The ground-state spin of spins 2 on a hexagonal antiprism

All 12 sites have spin s = 2. H = Σ J Sᵢ·Sⱼ over 24 bonds:
J = 4 on 1–2, 1–6, 2–3, 3–4, 4–5, 5–6, 7–8, 7–12, 8–9, 9–10, 10–11, 11–12
J = 1 on 1–7, 1–8, 2–8, 2–9, 3–9, 3–10, 4–10, 4–11, 5–11, 5–12, 6–7, 6–12
Without diagonalizing, which total spin from 0 to 24 has the least energy E(S)? M is the total Sᶻ.

Bounds are rounded outwards (lower ones down, upper ones up). Differences and the percentage come from the printed bounds.

Lieb–Mattis fails on the loop 1–2–8–1, with its 3 antiferromagnetic bonds. A best collinear state turns 2, 4, 6, 7, 9, 11 down and frustrates 1–8, 2–9, 3–10, 4–11, 5–12, 6–7, for an energy −240 + 2×24 = −192 and |M| = 0.

S(A) sums the spins on the sites A, and a ⊗ b → c gives the sizes of two spins and of their sum. In a coupled state Sᵢ acts as gᵢS(A) (projection theorem), with g = 1 at first. Joining A to B adds the energy K times the product S(A)·S(B), where K = Σ J gᵢgⱼ over the bonds between them:
  Align S(1,5) to 4: g = 1/2.
  Align S(2,4) to 4: g = 1/2.
  Align S(7,9) to 4: g = 1/2.
  Align S(10,12) to 4: g = 1/2.
  S(2,4) with S₃, 4 ⊗ 2 → 2: product (6 − 20 − 6)/2 = −10, K = 2×4×(1/2) = 4, energy −40; g scales by (20 − 10)/6 = 5/3 and −2/3.
  S(10,12) with S₁₁, 4 ⊗ 2 → 2: product (6 − 20 − 6)/2 = −10, K = 2×4×(1/2) = 4, energy −40; g scales by (20 − 10)/6 = 5/3 and −2/3.
  S(1,5) with S(2,3,4), 4 ⊗ 2 → 2: product (6 − 20 − 6)/2 = −10, K = 2×4×(1/2)×(5/6) = 10/3, energy −100/3; g scales by (20 − 10)/6 = 5/3 and −2/3.
  S(7,9) with S₈, 4 ⊗ 2 → 2: product (6 − 20 − 6)/2 = −10, K = 2×4×(1/2) = 4, energy −40; g scales by (20 − 10)/6 = 5/3 and −2/3.
  S(7,8,9) with S(10,11,12), 2 ⊗ 2 → 0: product (0 − 6 − 6)/2 = −6, K = 2×4×(5/6)×(5/6) = 50/9, energy −100/3.
  S(1…5) with S₆, 2 ⊗ 2 → 0: product (0 − 6 − 6)/2 = −6, K = 2×4×(5/6) = 20/3, energy −40.
So min E ≤ −4×40 − 2×100/3 = −680/3, with S = 0. A matrix-product state certifies E(0) ≤ −233.6. Any sector with a lower bound above that is out.

Split H − 17M into solvable pieces and their symmetry images, whose minima add up to a lower bound. M′ is a piece's own M:
  3.5 S₁·S₂ − 7M′ is least at 2 ⊗ 2 → 1: 3.5×(−5) − 7×1 = −24.5 [12 images]
  0.25 S(1,2,8)² − M′ is least at spin 1: 0.25×2 − 1×1 = −0.5 [12 images]
Bonds in several pieces get their full J: 3.5 + 0.5 = 4 on 1–2; 2×0.5 = 1 on 1–7 (and bonds equivalent by symmetry). The pieces' fields total 2×7 + 3×1 = 17 on every site. Subtract the squares' s(s+1) terms, 54. The sum is −12×24.5 − 12×0.5 − 54 = −354, so at M = S, E(S) ≥ −354 + 17S. That reaches −233.6 at S ≈ 7.08, and excludes S ≥ 8.

A moment bound minimizes ⟨H⟩ requiring only ⟨O†O⟩ ≥ 0 for spin polynomials O of a given degree (at degree 3, scalars and vectors on connected sites), and that S² acts as S(S+1) in the moments used. Optimality adds two facts about a sector's lowest state: ⟨[H, Sᵢ·Sⱼ×Sₖ]⟩ = 0, and ⟨[O, [H, O]]⟩ ≥ 0 for O = Σ c Sᵢ·Sⱼ. Certified bounds on E(S) (costs are for S = 0), with a dash where one wasn't run:
S | multiplets | degree 1 (6 moments, <0.1 s) ≥ | degree 2 (126, 0.1 s) ≥ | + optimality (126, 0.3 s) ≥ | + degree 3 (800, 2 s) ≥ | trial ≤
0 | 383,251 | −288.01 | −234.47 | −234.32 | −233.72 | −233.60
1 | 1,106,886 | −286.51 | −232.53 | −232.30 | −231.68 | −230.76
2 | 1,709,566 | −283.51 | −228.91 | – | – | –
3 | 2,134,286 | −279.01 | −223.74 | – | – | –
4 | 2,353,626 | −273.01 | −217.02 | – | – | –
5 | 2,371,666 | −265.51 | −208.76 | – | – | –
6 | 2,219,426 | −256.51 | −198.95 | – | – | –
7 | 1,945,581 | −246.01 | −187.60 | – | – | –
The spins not listed are already excluded.

Degree 1 removes none; degree 2 removes S = 1 to 7. E(0) is enclosed to 0.12 (0.051% of 233.6). So the ground state has S = 0, as the collinear state suggests. The lowest level of another spin lies between −231.68 + 233.6 = 1.92 and −230.76 + 233.72 = 2.96 higher. In H − hM, no higher spin crosses before h = 1.92.

Uncertified, symmetrized ⟨Sᵢ·Sⱼ⟩ at S = 0 in the last relaxation (trial state in brackets), for one bond of each symmetry class: −4.85 (−4.85) on 1–2, −0.06 (−0.06) on 1–7.